Density-matrix conditions for a seven-site cluster with 11 bonds in the attractive Hubbard model

The seven sites have one orbital each, and the 11 bonds are 1–2–…–7, 1–4, 1–6, 2–5, 3–6 and 4–7. The Hamiltonian is H = −t Σ hᵢⱼ + U Σ nᵢ↑nᵢ↓, where hᵢⱼ = Σσ (c†ᵢσ cⱼσ + h.c.) hops along a bond. Here t = 1 and U = −4, so energies are in units of t.

We bound E₀, the lowest energy of this finite lattice model with six electrons and any spin, by minimizing ⟨H⟩ under conditions that every two-electron density matrix obeys. The dual solutions are verified in interval arithmetic.

Bounds are rounded outwards (lower ones down, upper ones up, after a tiny safety margin that can shift even round values). Gaps, gains and their percentages come from the printed numbers, and those marked ≤ are rounded up.

The one-electron levels are ±3.229, ±0.759 and 0 (three times), so six free electrons leave an open shell, with two in the three orbitals at 0. The best determinant found gives E₀ ≤ −16.074 and a Lanczos vector of spin 0 over 1225 determinants gives E₀ ≤ −16.411, a correlation energy of 0.337.

Averaged over spin rotations and the 12 permutations of the sites that preserve H, the one- and two-electron density matrices have 159 distinct entries, which fix ⟨H⟩ and are tied by ⟨Σnᵢ⟩ = 6 and ⟨c†c(Σnᵢ − 6)⟩ = 0. Condition D asks for ⟨A†A⟩ ≥ 0 for every combination A of products cc, which gives blocks of 28 singlet and 21 triplet pairs. Alone, it lets all 15 electron pairs take the ground state of two electrons with the one-body terms divided by 5. That energy is at least −4.1364 for a singlet and −0.7975 for a triplet, so E₀ ≥ 15×(−4.1364) = −62.0460.

Q does the same for c†c†, and G for c†c less a constant, with 49 charge and 49 spin operators. T1 and T2 ask for ⟨A†A + AA†⟩ ≥ 0 with A made of ccc or of c†cc, in which three-electron terms cancel; T2 has 343 spin-½ and 147 spin-3/2 operators. Symmetry splits the blocks further.

conditions | largest block | seconds | E₀ ≥ | gap/correlation energy
DQ | 17 | 0.05 | −61.211 | 13294%
DG | 27 | 0.08 | −16.617 | 61%
DQG | 27 | 0.1 | −16.585 | 52%
DQG + T1 | 50 | 0.2 | −16.546 | 40%
DQG + T2 terms within a bond | 35 | 0.1 | −16.584 | 51%
DQG + T2 terms on any two sites | 71 | 0.2 | −16.511 | 30%
DQG + T1 + T2 | 155 | 1.6 | −16.441 | 8.9%

The optima found violate the missing conditions by these lowest eigenvalues, for A with a unit vector of coefficients over distinct products of spin orbitals.

optimum | Q (singlet, triplet) | G (charge, spin) | T1 (spin ½, 3/2) | T2 (spin ½, 3/2)
D | −0.67, −0.64 | −3.2, −3.9 | −1.1, −0.99 | −3.9, −3.9
DQ | imposed | −2.0, −2.0 | −0.48, −0.46 | −2.1, −2.1
DG | −0.098, −0.0047 | imposed | −0.10, −0.020 | −0.13, −0.057
DQG | imposed | imposed | −0.039, −0.020 | −0.076, −0.056
DQG + T1 | imposed | imposed | imposed | −0.040, −0.032

A most violated T2 operator at the DQG optimum has 0.03%, 76.68% and 23.29% of its weight on one, two and three sites. Of the 0.144 that T1 and T2 gain together, T1 alone brings 27% and T2 within bonds 1%. Taking one block out of DQG lowers its unrounded bound by 44.355 for G's spin block, 0.095 for G's charge block, 0.035 for D's singlets, 0.032 for Q's singlets and 0.001 for D's triplets, and by under 0.001 for Q's triplets. Some of the uncertified optimal moments compare with the symmetry-averaged trial state's as follows.

moment | DQ | DQG | all five | trial state
⟨n₁⟩ | 0.883 | 0.609 | 0.552 | 0.509
⟨n₂⟩ | 0.824 | 1.170 | 1.209 | 1.246
⟨n₄⟩ | 0.819 | 1.048 | 1.176 | 1.245
⟨n₇⟩ | 0.887 | 0.906 | 0.784 | 0.737
⟨n₁↑n₁↓⟩ | 2.188 | 0.241 | 0.209 | 0.187
⟨n₂↑n₂↓⟩ | 2.042 | 0.497 | 0.513 | 0.530
⟨n₄↑n₄↓⟩ | 2.022 | 0.443 | 0.502 | 0.535
⟨n₇↑n₇↓⟩ | 2.204 | 0.377 | 0.313 | 0.290
⟨h₁₂⟩ | 0.164 | 0.697 | 0.694 | 0.688
⟨h₁₄⟩ | 0.160 | 0.491 | 0.491 | 0.495
⟨h₄₇⟩ | 0.172 | 0.809 | 0.798 | 0.788
⟨S₁·S₂⟩ | −0.008 | −0.034 | −0.037 | −0.037
⟨S₁·S₄⟩ | −0.008 | −0.019 | −0.021 | −0.021
⟨S₄·S₇⟩ | −0.009 | −0.042 | −0.045 | −0.046
natural occupation 2 | 0.970 | 1.637 | 1.593 | 1.601
natural occupation 3 | 0.925 | 1.030 | 1.219 | 1.319
natural occupation 4 | 0.925 | 0.490 | 0.428 | 0.377
natural occupation 5 | 0.853 | 0.490 | 0.428 | 0.377

As the electron number N varies, the first three rungs give these lower bounds.

N | best determinant | trial spin | E₀ ≤ | DQ | DG | DQG | last gap/correlation energy
2 | −7.07680 | 0 | −7.50650 | −7.50651 | −7.50651 | −7.50651 | ≤0.01%
3 | −8.406 | 1/2 | −8.938 | −14.622 | −9.609 | −9.609 | 126%
4 | −11.356 | 0 | −12.183 | −26.029 | −12.293 | −12.278 | 11%
5 | −12.660 | 1/2 | −13.139 | −41.646 | −14.495 | −14.464 | 277%
6 | −16.074 | 0 | −16.411 | −61.211 | −16.617 | −16.585 | 52%
7 | −16.692 | 1/2 | −17.139 | −84.001 | −18.640 | −18.613 | 330%
8 | −20.074 | 0 | −20.411 | −65.211 | −20.629 | −20.585 | 52%